Weighted clusters for the spin-1/2 ring-exchange model on a modulated body-centred cubic lattice, J = (0.5, 1, 0.6), K = −0.2

Spins 1/2 sit on an infinite body-centred cubic lattice with a periodic pattern of couplings. Its 3D cell has two sites (A1, A2), and A2(1,1,0) is A2 shifted by (1,1,0) cells. Each cell's eight bonds form three symmetry classes:
class 1, J₁ = 0.5: A1–A2, A1–A2(1,1,0) (making chains)
class 2, J₂ = 1: A1–A2(0,0,1), A1–A2(1,1,1) (making chains)
class 3, J₃ = 0.6: A1–A1(1,0,0), A1–A1(0,1,0), A2–A2(1,0,0), A2–A2(0,1,0) (making sheets)
H = Σ J Sᵢ·Sⱼ + K Σ R counts each bond once, with K = −0.2 and ħ = 1. Each cell has a term R on the rings A1–A1(0,1,0)–A1(1,1,0)–A2(1,1,1), A1–A1(1,0,0)–A1(1,1,0)–A2(1,1,1), A1–A2(0,0,1)–A2(0,1,1)–A2(1,1,1) and A1–A2(0,0,1)–A2(1,0,1)–A2(1,1,1). It is the cyclic permutation of the four spins plus its inverse. Bound the ground-state energy per site, e.

Bounds are rounded outwards (lower ones down, upper ones up). Unless stated otherwise, gaps and percentages come from the printed numbers.

Let c₁, c₂, c₃ be the means of ⟨S·S⟩ over each class and r that of ⟨R⟩ over the rings. Then e = 0.5 c₁ + c₂ + 1.2 c₃ − 0.4 r. One bond has S·S = −3/4, 1/4 at total spin 0, 1, with levels −0.375, 0.125 in class 1; −0.75, 0.25 in class 2; −0.45, 0.15 in class 3. R lies between −2 and 2. Term by term, e ≥ −0.375 − 0.75 − 2 × 0.45 − 2 × 0.4 = −2.8250.

Any state bounds e from above. These repeat a unit along the given cell vectors, perhaps with commuting or disjoint gates on top, so that interval arithmetic can evaluate them on the infinite lattice.
optimized unit | repeated by | e ≤
four unentangled spins | (1,1,0) (1,−1,0) (0,0,1) | −0.675 + 10⁻⁶
one 16-site cluster | (2,2,0) (1,−1,1) (1,−1,−1) | −0.7688
one 16-site cluster joined by three 4-site gates | (2,2,0) (1,−1,1) (1,−1,−1) | −0.8074

For Anderson's cluster bound, spread one cell's total couplings, 1 for c₁, 2 for c₂, 2.4 for c₃ and −0.8 for r, over the matching terms in a cluster, to make an operator W. Averaged over its symmetry copies, ⟨W⟩ = 2e in the ground state, so e ≥ λ/2 for its lowest eigenvalue λ. The weights can be tuned, and other terms added with weights that cancel over equivalent places, since neither changes that average. These are six of 50 clusters tried with tuned weights, each the best trade-off of bound and simplicity in its size range, except V, picked as a weaker contrast:
I, A1 with five of its eight neighbours and one further site: A1, A2, A1(−1,0,0), A1(0,−1,0), A2(0,0,1), A1(−1,−1,0), A2(1,1,1)
II, A1 with seven of its eight neighbours and one further site: A1, A2, A1(−1,0,0), A1(0,−1,0), A2(0,0,1), A1(−1,−1,0), A2(1,1,1), A1(1,0,0), A1(0,1,0)
III, A1 with seven of its eight neighbours and three further sites: A1, A2, A1(−1,0,0), A1(0,−1,0), A2(0,0,1), A1(−1,−1,0), A2(1,1,1), A1(1,0,0), A1(0,1,0), A2(1,0,1), A2(0,1,1)
IV, A1 with its eight neighbours and four further sites: A1, A2, A2(1,1,0), A2(0,0,1), A2(1,1,1), A1(1,1,0), A1(−1,−1,0), A1(1,0,0), A1(−1,0,0), A1(0,1,0), A1(0,−1,0), A2(1,0,1), A2(0,1,1)
V, a square with eight of its 22 neighbours and one further site: A1, A2, A1(0,0,−1), A2(1,1,0), A2(0,0,−1), A2(1,1,−1), A1(0,0,−2), A2(1,0,0), A2(0,1,0), A1(1,0,−1), A1(−1,0,−1), A1(0,1,−1), A1(0,−1,−1)
VI, A1 with its eight neighbours and seven further sites: A1, A2, A2(1,1,0), A1(0,0,−1), A2(0,0,1), A2(1,1,1), A1(1,1,0), A1(−1,−1,0), A1(1,0,0), A1(−1,0,0), A1(0,1,0), A1(0,−1,0), A2(1,0,1), A2(0,1,1), A1(1,−1,0), A1(−1,1,0)

The table has certified lower bounds on e, with the number of free weights in brackets. The gap is from a row's best bound to the best trial state's energy, relative to 0.7074, that state's depth below the infinite-temperature energy −0.1.
cluster | sites | bonds by class | equal weights | tuned weights | added pair terms | added four-site terms | gap | seconds
I | 7 | 2+3+4 | −1.2943 | −1.1756 (4) | −1.1695 (5) | −1.1687 (15) | 51% | <0.1
II | 9 | 2+3+6 | −1.2188 | −1.1271 (5) | −1.0848 (10) | −1.0722 (44) | 37% | 0.6
III | 11 | 2+7+10 | −1.1078 | −1.0020 (11) | −0.9937 (20) | −0.9803 (179) | 24% | 41
IV | 13 | 4+8+12 | −1.0723 | −0.9644 (7) | −0.9543 (13) | not run | 21% | 2
V | 13 | 4+8+8 | −1.1719 | −1.0335 (5) | −1.0263 (14) | not run | 31% | 2
VI | 16 | 4+10+16 | −1.1184 | −0.9598 (10) | −0.9466 (23) | not run | 20% | 42
On VI, tuned weights close 51% of the gap from −1.1184 and added pair terms 4.2%. The 11 sites of III beat the 13 of V by 0.046.

Number the sites of IV from 1 to 13. Each row's terms share its weight evenly.
for | terms | equal weight | mean in a ground state of that W | tuned weight
c₁ | 1–2, 1–3 | 0.5 | −0.189 | 1.02
c₁ | 2–7, 3–6 | 0.5 | −0.361 | −0.02
c₂ | 1–4, 1–5 | 0.5 | −0.320 | 2.08
c₂ | 4–7, 5–6 | 0.5 | −0.397 | −0.05
c₂ | 8–12, 9–13, 10–13, 11–12 | 1 | −0.397 | −0.03
c₃ | 1–8, 1–9, 1–10, 1–11 | 0.8 | −0.268 | 2.75
c₃ | 4–12, 4–13, 5–12, 5–13 | 0.8 | −0.273 | −0.12
c₃ | 6–8, 6–10, 7–9, 7–11 | 0.8 | −0.325 | −0.23
r | 1–4–12–5, 1–4–13–5 | −0.2 | 0.540 | −0.15
r | 1–8–6–5, 1–10–6–5, 7–9–1–4, 7–11–1–4 | −0.4 | 0.471 | −0.44
r | 9–1–10–13, 11–1–8–12 | −0.2 | 0.624 | −0.21
Equal weights let c₁ be −0.361 on 2–7 but −0.189 on the equivalent 1–2. Tuning gives these two terms the weights −0.010 and 0.51, and both means become −0.220 in a mixture of the tuned W's lowest states. For total Sᶻ = 1/2, 3/2, 5/2, 7/2, 9/2, W's lowest levels are −1.9290, −1.9290, −1.9272, −1.9043, −1.8303, and no other sector goes below the least of them. With these rounded weights, interval Cholesky factorization proves W ≥ −1.9291, so e ≥ −0.9646. The table's −0.9644 comes from a separate certificate, with the weights tuned to seven decimals.

That optimum still tells apart operators that the lattice makes equivalent. Added terms equalize the sets (a), (b) and (c) in turn, each the best of up to four tried, using five of the six further free weights.
set | added terms | mean just before its turn | weight
(a) | S·S on 1–6, 1–7 | 0.198 | −0.6
(a) | S·S on 2–3 | 0.249 | 0.17
(a) | S·S on 4–5 | 0.221 | 0.01
(a) | S·S on 8–11, 9–10 | 0.242 | 0.42
(b) | S·S on 1–12, 1–13 | 0.217 | −0.61
(b) | S·S on 4–9, 4–11, 5–8, 5–10 | 0.231 | 0.61
(c) | S·S on 8–10, 9–11 | 0.239 | 0.15
(c) | S·S on 12–13 | 0.234 | −0.15
The eleven earlier weights are now 1.05, −0.05, 2.24, −0.21, −0.03, 2.98, −0.26, −0.32, −0.14, −0.46, −0.2. With this rounding, W ≥ −1.9095, so e ≥ −0.9548, a gain of 0.0098. With unrounded weights, the three steps bring 76%, 20% and 4% of the gain. The table's −0.9543 comes from a separate certificate, with all 13 free weights tuned to seven decimals.

The best lower bound is the table's entry for VI with added pair terms, whose certificate isn't printed. So −0.9466 ≤ e ≤ −0.8074, which is 0.1324 to 0.2716 below the unentangled state's −0.675. Diagonalizing 16 sites with periods (2,2,0) (1,−1,1) (1,−1,−1) gives an uncertified −0.9502, which the lower bound rules out for the infinite lattice.
uncertified mean | optimum of cluster VI | best trial state | difference × coefficient in e
c₁ | −0.2324 | −0.1873 | 0.0226
c₂ | −0.3571 | −0.3438 | 0.0133
c₃ | −0.2814 | −0.2543 | 0.0325
r | 0.3388 | 0.1620 | 0.0707
The last column adds up to 0.1391, which differs from cluster VI's gap of 0.1392 owing to rounding.

Retuning cluster IV, without added terms, at other values of K gives these bounds, beside its uncertified means:
K | e ≥ | c₁ | c₂ | c₃ | r
−0.8 | −2.8042 | −0.32 | 0.25 | 0.25 | 2.00
−0.6 | −2.0065 | −0.33 | 0.25 | 0.25 | 1.99
−0.4 | −1.2173 | −0.34 | 0.15 | 0.16 | 1.74
0 | −0.8549 | −0.28 | −0.36 | −0.30 | 0.11
0.2 | −0.8974 | −0.28 | −0.34 | −0.23 | −0.36
0.6 | −1.7085 | −0.15 | −0.32 | 0.02 | −1.12
Used as a trial state at another K, the original ground state has energy e + (2r)(K + 0.2), which can't be below that row's bound. Since e ≤ −0.8074, K = 0.2 gives r ≥ (−0.8974 + 0.8074)/0.8 ≥ −0.113 and K = −0.4 gives r ≤ (−1.2173 + 0.8074)/(−0.4) ≤ 1.025.